The best shape of cluster for the extended Hubbard model on the square lattice at n = 1

Spin-½ electrons move on an infinite two-dimensional lattice. The bond vectors, in the lattice basis, are (1,0), (0,1). Each site has four bonds.

  H = Σ_bonds [−t T_ij + V q_i q_j] + Σ_sites (U/2) q_i²,

with T_ij = Σ_σ (c†_iσ c_jσ + h.c.) and q_i = n_i − 1. Here t = 1, V = 3 and U = 3. There is n = 1 electron per site, and e is the ground-state energy per site.

Which of these clusters of five sites gives the highest lower bound on e? Sites are named by position, so 10 is the site at (1,0).
  (a) 00 01 02 10 12
  (b) 01 02 10 11 21
  (c) 01 10 11 12 21
  (d) 00 01 02 10 11

Bounds are rounded outwards (lower ones down, upper ones up), and a tiny safety margin can shift even round values. Gaps come from the printed numbers.

Averaging a ground state over the lattice's symmetries keeps its energy and gives equivalent terms equal means. So if a cluster operator h has the same total coefficient, for each type of term, as one cell of H, then e = ⟨h⟩, which is at least the lowest level λ of h over all sectors of particle number and Sᶻ. Particle–hole symmetry makes a chemical potential unnecessary. A cluster's means refer to the lowest state of h, or to a mixture if there are several. A cell has two bonds, so with the sites numbered as listed, equal weights are:
cluster | bonds | shape | weight of a bond | of a site
(a) | 12 14 23 35 | path | 1/2 | 1/5
(b) | 12 14 34 45 | tree | 1/2 | 1/5
(c) | 13 23 34 35 | star | 1/2 | 1/5
(d) | 12 14 23 25 45 | 4-ring, one dangling site | 2/5 | 1/5

Upper bounds come from trial states. Uncorrelated sites, filled at random so as to minimize just the on-site terms, have energy 0. A Hartree–Fock state in a doubled cell (densities that differ by up to 1.95 on equivalent sites) gives e ≤ −4.7183. Separate strips holding 7/8 of the bonds, in matrix-product states of bond dimension 50, give e ≤ −3.9785. A gap is the distance from a lower bound to −4.7183, relative to the energy 4.7183 gained over the uncorrelated sites.

N lists the particle numbers in one optimal mixture, with uncertified probabilities.
cluster | equal weights | optimized weights | gap | N | seconds
(a) | −5.1629 | −5.0388 | 6.8% | 4 (0.50), 6 (0.50) | 0.2
(b) | −5.0527 | −4.8380 | 2.5% | 4 (0.48), 5 (0.03), 6 (0.48), others (0.01) | 0.3
(c) | −4.8613 | −4.7365 | 0.39% | 2 (0.485), 5 (0.030), 8 (0.485) | 0.1
(d) | −4.9592 | −4.8325 | 2.4% | 4 (0.498), 6 (0.498), others (0.004) | 0.2

Cluster (c) is best either way. More bonds do not settle it: (d) has 5, against 4 in (c). Reweighting helps (b) most, by 0.2147.

The weights of (a) round to
  h = −1.36(T_12 + T_23)/2 − 0.64(T_14 + T_35)/2 − 0.09(q_1² + q_3²)/2 + 0.34 q_2² + 1.25(q_4² + q_5²)/2 + 4.68(q_1 q_2 + q_2 q_3)/2 + 1.32(q_1 q_4 + q_3 q_5)/2.
With 0, 1, 2, … electrons the lowest levels are about 7.50, 2.10, −2.36, −3.65, −5.039, −5.022, −5.039, −3.65, −2.36, 2.10, 7.50. The proved minimum gives e ≥ −5.0388.

The weights of (d) round to
  h = −1.27(T_12 + T_25)/2 − 0.08(T_14 + T_45)/2 − 0.65 T_23 + 3.66(q_1² + q_5²)/2 − 3.68 q_2² + 1.56 q_3² − 0.04 q_4² + 4.24(q_1 q_2 + q_2 q_5)/2 + 0.15(q_1 q_4 + q_4 q_5)/2 + 1.61 q_2 q_3.
The levels are about 7.50, 3.06, −4.52, −4.64, −4.836, −4.833, −4.836, −4.64, −4.52, 3.06, 7.50. The proved minimum gives e ≥ −4.8362. A separate certificate, not shown, has less rounded coefficients, and its own minimum over all particle numbers gives −4.8325.

For (c), h is the sum over rows of the coefficient times the average of the operators.
operators | equal share | mean at equal shares (uncertified) | optimized coefficient, rounded
q_i², total 1.5:
  q_1², q_2², q_4², q_5² | 4/5 | 0.98 | 5.34
  q_3² | 1/5 | 0.94 | −3.84
The terms that leave no choice add −2(T_13 + T_23 + T_34 + T_35)/4 + 6(q_1 q_3 + q_2 q_3 + q_3 q_4 + q_3 q_5)/4.
The levels are about 7.50, 3.95, −4.736, −4.62, −4.58, −4.735, −4.58, −4.62, −4.736, 3.95, 7.50. The proved minimum gives e ≥ −4.7365. Equal weights let ⟨q_1²⟩ exceed ⟨q_3²⟩ by 0.04, and the optimum brings both to about 0.97.

The gap 0.0182 of (c) splits among the terms of H by the difference of their uncertified means:
term | coefficient per site | mean in the bound | in the best trial state | part of the gap
T_ij | −2 | 0.24946 | 0.21444 | 0.07004
q_i² | 1.5 | 0.97002 | 0.97666 | 0.00996
q_i q_j | 6 | −0.94875 | −0.95908 | −0.06198
These approximate parts add up to 0.01802.

Two shapes can share H, each adding its own λ. Pairing (c) with (a), (b) or (d) gains nothing at this precision.

Result: −4.7365 ≤ e ≤ −4.7183, a gap of 0.39%. The lower bound comes from cluster (c), as worked above.

With U and V set to zero, the optimized bounds become (a) −2.6667, (b) −2.3095, (c) −2.0001 and (d) −2.0001, so now (c) and (d) tie for best.